Proving Temple's hypothesis for ¹Σg⁺, ³Σu⁺ and ¹Σu⁺ in LiH₂³⁺ (line, R = 0.8 bohr)

Two electrons move in the continuum around fixed nuclei: H(1), Li and H(2) lie on a line in that order, with spacing R, where R = 0.8. In atomic units Ĥ = h₁ + h₂ + 1/r₁₂, with h = −∇²/2 − 1/r_H(1) − 3/r_Li − 1/r_H(2). Energies omit the nuclear repulsion, 2·3/0.8 + 1/1.6 = 8.125. The point group is D∞h, of whose rotations about the z axis only multiples of 45° are used to sort the states. In each of the sectors ¹Σg⁺ (totally symmetric), ³Σu⁺ (transforming like z) and ¹Σu⁺, the levels are E₀ ≤ E₁ ≤ …, with each multiplet counted once. How much repulsion must a bound on E₁ keep for Temple's inequality to bound E₀?

Bounds are rounded outwards (lower ones and ρ down, upper ones up). Gaps and widths come from the printed numbers, and the gaps are rounded up.

For a normalized ψ of K symmetrized correlated Gaussians, λ = ⟨Ĥ⟩ is an upper bound and r = (Ĥ − λ)ψ is the residual. If λ < ρ ≤ E₁, then (Ĥ − E₀)(Ĥ − ρ) ≥ 0, which gives Temple's E₀ ≥ λ − ‖r‖²/(ρ − λ). Even with half its kinetic energy, h is certified to stay above −11.8. So with T the electrons' kinetic energy and any s > 0, Ĥ + c ≥ (T + s)/2 for c = 23.6 + s/2. Dividing the product by Ĥ + c discounts the residual's short wavelengths, and gives the weighted bound E₀ ≥ λ − μ(ρ + c)/(ρ − λ) for a certified μ ≥ 2⟨r|(T + s)⁻¹|r⟩. Both norms are rounded up far enough to cover the rounding of λ.

The states of h below −0.64 are counted by the eigenvalues above 1 of its Birman–Schwinger kernel. Expanding that in 1950 Sturmians, with a bound on the rest, shows that eigenvalue number 31 is at most 0.911, so there are only 30: 6×σg + 4×σu + 4×πu + 2×πg + 2×δg + δu + φu. Gaussian orbitals |i⟩ approximate those, and 3×σu + 3×σg + 2×πu + πg + δg more, marked °, allow for correlation. Bounds on their residuals prove h ≥ Σ eᵢ|i⟩⟨i| − 0.64(1 − P), where P projects on all 44. These are the main ones used below, with their radius about the centre of charge, their mean inverse distance from each kind of centre (which shows where they sit) and their e:

orbital | √⟨r²⟩ | ⟨1/r_H(1)⟩ | ⟨1/r_Li⟩ | e
1σg | 0.554 | 1.26 | 3.05 | −6.972
1σu | 1.14 | 1.30 | 1.12 | −3.295
2σg | 1.59 | 0.82 | 1.11 | −2.494
3σg | 2.1 | 0.70 | 0.62 | −1.537
2σu | 2.7 | 0.53 | 0.51 | −1.388
4σg | 3.3 | 0.41 | 0.50 | −1.187
3σu | 3.7 | 0.33 | 0.33 | −0.801
4σu | 5.0 | 0.30 | 0.29 | −0.775
6σg | 5.7 | 0.25 | 0.29 | −0.694
5σu° | 3.1 | 0.91 | 0.61 | −0.258
8σg° | 2.4 | 0.92 | 1.17 | −0.020
6σu° | 1.6 | 1.25 | 0.97 | 0.223
7σu° | 0.97 | 1.57 | 2.06 | 3.622
9σg° | 0.93 | 1.32 | 4.53 | 4.335

Without repulsion a configuration has its bare energy, the sum of its e. A state with an electron outside P is only known to lie above −6.972 − 0.64 = −7.612, a ceiling on every bound from these orbitals. Bazley's projection restores part of the repulsion: by Cauchy–Schwarz, 1/r₁₂ is at least the operator that is (Q r₁₂ Q)⁻¹ on a set Q of configurations and 0 elsewhere, so that replacement lowers every level. A bound is set either by an eigenvalue of the matrix inside Q or by something left outside. Q starts from the lowest two configurations. Each later step adds the lowest one outside if that holds the bound down, and otherwise the one that gains most at that step. The first few give a certificate: with their bare energies D on a diagonal and a rounded matrix M ≥ Q r₁₂ Q, completing squares in D + M⁻¹ − x leaves as many negative ones as there are eigenvalues below x. That is done with the exact M⁻¹ and shown rounded, without terms under 0.0005, and rounding M and x can leave it a little below the table's row for the same configurations. The conclusions use each table's last row, and not these short certificates. Each table also shows how far below λ the two bounds on E₀ fall with that ρ, rounded up.

¹Σg⁺ has 9·10/2 (σg⊗σg) + 7·8/2 (σu⊗σu) + 6·7/2 (πu⊗πu) + 3·4/2 (πg⊗πg) + 3·4/2 (δg⊗δg) + 1·2/2 (δu⊗δu) + 1·2/2 (φu⊗φu) = 108 configurations. With K = 128 (24 s), λ = −12.1551941, ‖r‖² = 0.394, s = 5, c = 26.1 and μ = 2.29×10⁻⁶.

added to Q | its bare energy | ρ set by | ρ | ρ − λ | Temple gap | weighted gap
nothing |  | 1σg 2σg | −9.466 | 2.6891941 | 0.147 | 0.0000142
(1σg)² | −6.972 − 6.972 = −13.944 | 1σg 2σg | −9.466 | 2.6891941 | 0.147 | 0.0000142
1σg 2σg | −6.972 − 2.494 = −9.466 | Q's matrix | −8.768 | 3.3871941 | 0.117 | 0.0000118
1σg 4σg | −6.972 − 1.187 = −8.159 | Q's matrix | −8.744 | 3.4111941 | 0.116 | 0.0000117
1σg 9σg° | −6.972 + 4.335 = −2.637 | Q's matrix | −8.728 | 3.4271941 | 0.115 | 0.0000117
1σg 8σg° | −6.972 − 0.020 = −6.992 | Q's matrix | −8.712 | 3.4431941 | 0.115 | 0.0000116
1σg 6σg | −6.972 − 0.694 = −7.666 | Q's matrix | −8.696 | 3.4591941 | 0.114 | 0.0000116
all 108 |  | Q's matrix | −8.625 | 3.5301941 | 0.112 | 0.0000114

Dropping the repulsion already gives ρ > λ. For the first three, with x = −8.746:

rows of M | rows of M⁻¹, to four decimals | diagonal of D + M⁻¹ − x
0.704  −0.229  −0.084 | 1.5095  0.2464  0.0744 | −3.6885
−0.229  1.535  −0.437 | 0.2464  0.7185  0.1062 | −0.0015
−0.084  −0.437  3.150 | 0.0744  0.1062  0.3342 | 0.9212

The quadratic form is about −3.689(v₁ − 0.067v₂ − 0.020v₃)² + 0.923(v₃ + 0.121v₂)² + 0.0015v₂². Outside Q nothing is below 1σg 3σg at −8.509, so E₁ ≥ −8.746, against the table's −8.744.

³Σu⁺ has 9·7 (σg⊗σu) + 6·3 (πu⊗πg) + 3·1 (δg⊗δu) = 84 configurations. With K = 256 (88 s), λ = −9.3731799, ‖r‖² = 0.222, s = 5, c = 26.1 and μ = 1.03×10⁻⁶.

added to Q | its bare energy | ρ set by | ρ | ρ − λ | Temple gap | weighted gap
nothing |  | 1σg 2σu | −8.360 | 1.0131799 | 0.220 | 0.0000181
1σg 1σu | −6.972 − 3.295 = −10.267 | 1σg 2σu | −8.360 | 1.0131799 | 0.220 | 0.0000181
1σg 2σu | −6.972 − 1.388 = −8.360 | Q's matrix | −7.966 | 1.4071799 | 0.158 | 0.0000133
1σg 4σu | −6.972 − 0.775 = −7.747 | Q's matrix | −7.957 | 1.4161799 | 0.157 | 0.0000132
1σg 5σu° | −6.972 − 0.258 = −7.230 | Q's matrix | −7.946 | 1.4271799 | 0.156 | 0.0000132
1σg 7σu° | −6.972 + 3.622 = −3.350 | Q's matrix | −7.942 | 1.4311799 | 0.156 | 0.0000131
1σg 6σu° | −6.972 + 0.223 = −6.749 | Q's matrix | −7.939 | 1.4341799 | 0.155 | 0.0000131
all 84 |  | Q's matrix | −7.928 | 1.4451799 | 0.154 | 0.0000130

Dropping the repulsion already gives ρ > λ. For the first three, with x = −7.957:

rows of M | rows of M⁻¹, to four decimals | diagonal of D + M⁻¹ − x
1.264  −0.276  −0.112 | 0.8148  0.0947  0.0337 | −1.4952
−0.276  2.629  −0.716 | 0.0947  0.4078  0.0641 | 0.0048
−0.112  −0.716  4.719 | 0.0337  0.0641  0.2224 | 0.4324

The quadratic form is about −1.495(v₁ − 0.063v₂ − 0.023v₃)² + 0.433(v₃ + 0.153v₂)² + 0.0006v₂². Outside Q nothing is below 1σg 3σu at −7.773, so E₁ ≥ −7.957.

¹Σu⁺ has 9·7 (σg⊗σu) + 6·3 (πu⊗πg) + 3·1 (δg⊗δu) = 84 configurations. With K = 256 (83 s), λ = −9.1620388, ‖r‖² = 0.233, s = 5, c = 26.1 and μ = 1.64×10⁻⁶.

added to Q | its bare energy | ρ set by | ρ | ρ − λ | Temple gap | weighted gap
nothing |  | 1σg 2σu | −8.360 | 0.8020388 | 0.291 | 0.0000363
1σg 1σu | −6.972 − 3.295 = −10.267 | 1σg 2σu | −8.360 | 0.8020388 | 0.291 | 0.0000363
1σg 2σu | −6.972 − 1.388 = −8.360 | Q's matrix | −7.951 | 1.2110388 | 0.193 | 0.0000246
1σg 4σu | −6.972 − 0.775 = −7.747 | Q's matrix | −7.940 | 1.2220388 | 0.191 | 0.0000244
1σg 5σu° | −6.972 − 0.258 = −7.230 | Q's matrix | −7.925 | 1.2370388 | 0.189 | 0.0000241
1σg 7σu° | −6.972 + 3.622 = −3.350 | Q's matrix | −7.915 | 1.2470388 | 0.187 | 0.0000240
1σg 6σu° | −6.972 + 0.223 = −6.749 | Q's matrix | −7.910 | 1.2520388 | 0.187 | 0.0000239
all 84 |  | Q's matrix | −7.898 | 1.2640388 | 0.185 | 0.0000237

Dropping the repulsion already gives ρ > λ. For the first three, with x = −7.941:

rows of M | rows of M⁻¹, to four decimals | diagonal of D + M⁻¹ − x
1.078  −0.331  −0.143 | 0.9767  0.1379  0.0509 | −1.3493
−0.331  2.612  −0.726 | 0.1379  0.4194  0.0688 | 0.0004
−0.143  −0.726  4.713 | 0.0509  0.0688  0.2243 | 0.4183

The quadratic form is about −1.349(v₁ − 0.102v₂ − 0.038v₃)² + 0.420(v₃ + 0.176v₂)² + 0.0015v₂². Outside Q nothing is below 1σg 3σu at −7.773, so E₁ ≥ −7.941, against the table's −7.940.

Below, E₀ is enclosed by λ and the smallest gap. Separate Ritz calculations bound E₁ from above. The width of E₀'s enclosure is given relative to the ionization energy (the ion's ground energy, from a separate trial function, less this level's upper bound: −6.971 + 12.155 = 5.184 for ¹Σg⁺, −6.971 + 9.373 = 2.402 for ³Σu⁺, −6.971 + 9.162 = 2.191 for ¹Σu⁺).

sector | leading configurations of E₀ → E₁ (uncertified) | E₀ | width | E₁ | E₁ − E₀
¹Σg⁺ | (1σg)² (97%) → 1σg 2σg (89%) | [−12.1552055, −12.1551941] | 0.00022% | [−8.625, −8.586] | [3.530, 3.570]
³Σu⁺ | 1σg 1σu (98%) → 1σg 2σu (93%) | [−9.3731929, −9.3731799] | 0.00054% | [−7.928, −7.918] | [1.445, 1.456]
¹Σu⁺ | 1σg 1σu (95%) → 1σg 2σu (86%) | [−9.1620625, −9.1620388] | 0.0011% | [−7.898, −7.877] | [1.264, 1.286]

The second Ritz value of ψ's Gaussians, −8.531 in ¹Σg⁺, −7.912 in ³Σu⁺ and −7.874 in ¹Σu⁺, is above E₁ and would be a false ρ. The lowest triplet is ³Σu⁺, as the same methods give ³Σg⁺ ≥ −8.770, ³Πu ≥ −8.759, ³Πg ≥ −7.885 and at least −7.825 in every other sector.